Sum-rule bounds on the π polarizability of 2-fluoropyrrole

2-Fluoropyrrole, C₄H₄FN, is the planar ring NH–C(F)–CH–CH–CH, numbered 1 to 5 in that order, with F6 on C2. The ring atoms lie on a circle in the yz plane, with z pointing from its centre to N1 and numbers increasing from +z towards +y, and outside bonds are radial. It has N1–C2 = 1.36, C2–C3 = 1.38, C3–C4 = 1.43, C4–C5 = 1.38, C5–N1 = 1.38, C2–F6 = 1.33, N–H = 1.01 and C–H = 1.09 Å. Ĥ is the Coulomb Hamiltonian of 8 π electrons (36 more are frozen) in 6 orbitals: π₁² π₂² π₃² π₄² of Hartree–Fock (RHF) in cc-pVDZ, and the 2 virtual π combinations closest to the STO-3G space. Its rounded integrals define a finite-basis problem, not the continuum one. Energies are in Eh, with totals counted from E(RHF) = −307.675 Eh. The Fock levels are π₁ −0.709 (81% on F6), π₂ −0.570 (48% on N1), π₃ −0.358, π₄ −0.297 (37% on C5), π₅ 0.281 (32% on C2) and π₆ 0.359 (36% on C4). Percentages are uncertified weights of orbitals on atoms and, below, of vectors in excitations i → a of the RHF determinant (only the largest are listed).

ψ is the lowest of 105 ¹A′ states (in Cs). An excited state n, at ω above it, has strength s = |⟨n|Z|ψ⟩|², where Z sums the electrons' coordinates. Bound α_zz = 2Σs/ω, and likewise α_yy, in atomic units, from the sums m_k = Σsωᵏ, which are expectation values in ψ, and a sharp floor under ω. Bounds are rounded outwards. Widths are taken from the printed bounds; other table entries, intermediate steps and diagnostics use unrounded values.

Z takes ψ into 104 excited ¹A′ states, as 50% π₃ → π₅ and 42% π₄ → π₆. The lowest (44% π₃ → π₅) has ω ≥ Δ = 0.319. Both ψ and Δ come from an untimed diagonalization, and are then verified. The sums are m₀ = 3.71523, m₁ = 1.75395, m₂ = 0.849706 and m₃ = 0.427824. Putting every ω at Δ gives Unsöld's α_zz ≤ 2m₀/Δ = 7.4305/0.319 ≈ 23.3. The mean is a₁ = m₁/m₀ = 0.47210, so by convexity α_zz ≥ 7.4305/0.47210 ≈ 15.73. With the variance b₁² = m₂/m₀ − a₁² ≈ 0.00583, the worst case is a 2×2 matrix with elements a₁, b₁ and a* that has one level at Δ. That needs a* = 0.319 + 0.00583/(0.47210 − 0.319) ≈ 0.3571, so α_zz ≤ 7.4305/(0.47210 − 0.00583/0.3571) ≈ 16.31. From m₃ the true element is a₂ ≈ 0.7589, and 7.4305/(0.47210 − 0.00583/0.7589) ≈ 15.999 is a lower bound again. In general the sums through m_2k fix k Lanczos steps, and α_zz = 2m₀/(a₁ − b₁²/(a₂ − b₂²/…)). As the derivatives of 1/ω alternate in sign, this is too low when cut off after a_k (Gauss), and too high when closed by the a* that puts a pole at Δ (Radau):
k | a_k | b_k | a* | α_zz ≥ | ≤ | width/middle
1 | 0.4721 | 0.07638 | 0.3571 | 15.73 | 16.31 | 3.6%
2 | 0.7589 | 0.2404 | 0.4628 | 15.999 | 16.053 | 0.34%
3 | 0.9898 | 0.4414 | 0.6888 | 16.0218 | 16.0319 | 0.063%
4 | 1.309 | 0.6079 | 0.9153 | 16.0261 | 16.0288 | 0.017%

The 4 steps take 0.5 ms. At k = 2, Gauss puts the rounded strengths 3.497 at 0.453 and 0.218 at 0.778, and Radau 0.229 at 0.319, 3.399 at 0.471 and 0.088 at 0.904. The uncertified spectrum's main lines are 2.97 at 0.449 (38% π₃ → π₅), 0.395 at 0.536 (54% π₂ → π₅) and 0.135 at 0.659 (27% π₄² → π₅²). Radau's pole at Δ gives 8.9% of its bound, but the real level only 1.8% of α_zz. The upper side has 46% of the unrounded slack. The oscillator strengths sum to 2m₁ = 3.51, against 8 active electrons.

Y takes ψ into 104 excited ¹A′ states, as 58% π₄ → π₅, 29% π₃ → π₆ and 4.1% π₂ → π₆. The lowest (44% π₃ → π₅) has ω ≥ Δ = 0.319. Here m₀ = 3.030, so α_yy ≤ 6.060/0.319 ≈ 19.0, and then:
k | a_k | b_k | a* | α_yy ≥ | ≤ | width/middle
1 | 0.4635 | 0.09350 | 0.3795 | 13.07 | 13.76 | 5.1%
2 | 0.7517 | 0.3148 | 0.5852 | 13.41 | 13.52 | 0.82%
3 | 1.075 | 0.4770 | 0.7836 | 13.458 | 13.481 | 0.17%

By each table's last row, the difference α_zz − α_yy lies in [2.5451, 2.5708], and its sign is settled at k = 1. At a frequency ν < 0.319, 2/ω becomes 1/(ω − ν) + 1/(ω + ν). At k = 4, the ν² coefficient of α_zz lies in [77.34, 77.63], and α_zz(ν) in:
ν | k = 1 | k = 2 | k = 4
0.096 | [16.41, 17.20] | [16.734, 16.822] | [16.7733, 16.7795]
0.19 | [18.7, 20.8] | [19.33, 19.65] | [19.434, 19.474]
0.29 | [25.2, 44.0] | [26.8, 31.7] | [27.3, 28.6]